Lower bounds from smaller clusters, for a negative biexciton with hole mass 1 and electron masses 1.5, 1 and 1 in a plane

Five point charges move in a continuous plane, with H = Σ pᵢ²/2mᵢ + Σᵢ<ⱼ qᵢqⱼ/rᵢⱼ and ħ = 1. Particles 1 to 5 have charges −1, +1, +1, −1, −1 and masses 1.5, 1, 1, 1, 1. E is the bottom of the spectrum, at zero total momentum, with identical particles symmetric in space. Labels such as 12 name groups of particles. Bound E by splitting H.

Bounds are rounded outwards (lower ones down, upper ones up). Gaps, and percentages of them, come from the printed numbers.

If H is split into pieces, E is at least the sum of their ground energies. An attraction −g/r with kinetic energy νk²/2, where the momentum k is conjugate to the separation, has the ground energy −2g²/ν. An isolated pair has ν = 1/mᵢ + 1/mⱼ:
attracting pairs | g | ν | energy alone
12, 13 | 1 | 5/3 | −1.2
24, 25, 34, 35 | 1 | 2 | −1

Drop the repulsions (14, 15, 23, 45) and divide each particle's kinetic energy equally among its attractions. Rounded down, the pairs get ν₁₂ = ν₁₃ = 2/3; ν₂₄ = ν₂₅ = ν₃₄ = ν₃₅ = 5/6, so E ≥ −2[2 × 1/(2/3) + 4 × 1/(5/6)] = −15.6000. Better, particle 1 gives 0.5 to 12 and 0.5 to 13; 2 gives 0.44 to 12, 0.28 to 24 and 0.28 to 25; 3 gives 0.44 to 13, 0.28 to 34 and 0.28 to 35; 4 gives 0.5 to 24 and 0.5 to 34; 5 gives 0.5 to 25 and 0.5 to 35. Then ν₁₂ = ν₁₃ = 0.7733; ν₂₄ = ν₂₅ = ν₃₄ = ν₃₅ = 0.78, and E ≥ −2[2 × 1/0.7733 + 4 × 1/0.78] ≥ −15.4291.

At zero total momentum p₁ can be eliminated, and any combination Σcₙpₙ with cⱼ − cᵢ = 1 (and c₁ = 0) is conjugate to the separation of i and j. A semidefinite program picks
k₁₂ = p₂ + 0.398p₃ + 0.549p₄ + 0.549p₅, ν₁₂ = 1.117
k₁₃ = 0.398p₂ + p₃ + 0.549p₄ + 0.549p₅, ν₁₃ = 1.117
k₂₄ = −0.367p₂ + 0.123p₃ + 0.633p₄ − 0.002p₅, ν₂₄ = 1.238
k₂₅ = −0.367p₂ + 0.123p₃ − 0.002p₄ + 0.633p₅, ν₂₅ = 1.238
k₃₄ = 0.123p₂ − 0.367p₃ + 0.633p₄ − 0.002p₅, ν₃₄ = 1.238
k₃₅ = 0.123p₂ − 0.367p₃ − 0.002p₄ + 0.633p₅, ν₃₅ = 1.238
To three decimals, Σνk² is 1.665p₂² + 1.665p₃² + 1.665p₄² + 1.665p₅² + 1.331p₂·p₃ + 1.333p₂·p₄ + 1.333p₂·p₅ + 1.333p₃·p₄ + 1.333p₃·p₅ + 1.334p₄·p₅, and twice the kinetic energy is 1.667p₂² + 1.667p₃² + 1.667p₄² + 1.667p₅² + 1.333p₂·p₃ + 1.333p₂·p₄ + 1.333p₂·p₅ + 1.333p₃·p₄ + 1.333p₃·p₅ + 1.333p₄·p₅. Unrounded, the latter minus the former is positive semidefinite. So E ≥ −2[2 × 1/1.117 + 4 × 1/1.238] ≥ −10.0431.

A triple can also keep part of a repulsion. Each takes a positive part of the kinetic form, which fixes its three ν (rounded here, with their shares of the isolated values; the rest of each is spent in triples that lack that pair). Its energy is at least inf (hφ)/φ for its Hamiltonian h and any φ > 0 (Barta). Here log φ is a polynomial of 255 terms in compactified distances, and Bernstein expansions verify the infimum. With optimized shares:
123: potential −0.31/r₁₂ − 0.31/r₁₃ + 0.43/r₂₃, with ν₁₂ = 0.4548 (27%), ν₁₃ = 0.4548 (27%), ν₂₃ = 0.0435 (2.2%). Its pair 12 alone would have −0.4226, and the triple is above −0.43100.
124 (and likewise 125, 134, 135): potential −0.345/r₁₂ − 0.39/r₂₄ + 0.5/r₁₄, with ν₁₂ = 0.4961 (30%), ν₂₄ = 0.6245 (31%), ν₁₄ = 0.0914 (5.5%). Its pair 24 alone would have −0.4871, and the triple is above −0.49351.
245 (and likewise 345): potential −0.37/r₂₄ − 0.37/r₂₅ + 0.5/r₄₅, with ν₂₄ = 0.5861 (29%), ν₂₅ = 0.5861 (29%), ν₄₅ = 0.1245 (6.2%). Its pair 24 alone would have −0.4672, and the triple is above −0.47280.
234 (and likewise 235): potential −0.24/r₂₄ − 0.24/r₃₄ + 0.285/r₂₃, with ν₂₄ = 0.4525 (23%), ν₃₄ = 0.4525 (23%), ν₂₃ = 0.0300 (1.5%). Its pair 24 alone would have −0.2546, and the triple is above −0.29124.
So E ≥ −0.43100 − 4 × 0.49351 − 2 × 0.47280 − 2 × 0.29124 ≥ −3.9332.

From above, 300 correlated Gaussians give E ≤ −2.6534, in ball arithmetic. Relative to that energy:
pieces | E ≥ | gap | seconds
pairs, equal shares | −15.6000 | 488% | –
pairs, tuned shares | −15.4291 | 481% | –
pairs, mixed momenta | −10.0431 | 278% | 0.03
triples | −3.9332 | 48% | 150
Thus −3.9332 ≤ E ≤ −2.6534, from the row for triples. Triples close 83% of the gap that pairs leave.

The rest is uncertified. The triples' own trial energies add up to −3.8894, so up to about 3.4% of their gap comes from bounding them, and the rest from the splitting. With the repulsions dropped, the best triples would give about −9.61. In the Gaussian state the repulsion is 1.62 (14, 15), 0.971 (23) and 0.706 (45), or 45% of the pairs' gap of 7.3897. Each triple's mean in that state exceeds its bound. The last column is the loss, relative to |E|, of the best splitting without that triple and its copies.
triple | mean | excess, over all copies | loss without it
123 | −0.30138 | 0.12962 | 8.6%
124 (×4) | −0.34681 | 0.58680 | 74%
245 (×2) | −0.31528 | 0.31504 | 27%
234 (×2) | −0.16715 | 0.24818 | 17%

The relaxations' optimal ⟨1/r⟩, beside the Gaussian state's:
pairs | coupling | pairs' optimum | triples' optimum | Gaussians
12, 13 | −1 | 3.58 | 1.9 | 1.68
14, 15 | +1 | dropped | 0.60 | 0.811
23 | +1 | dropped | 0.69 | 0.971
24, 25, 34, 35 | −1 | 3.23 | 1.6 | 1.31
45 | +1 | dropped | 0.53 | 0.706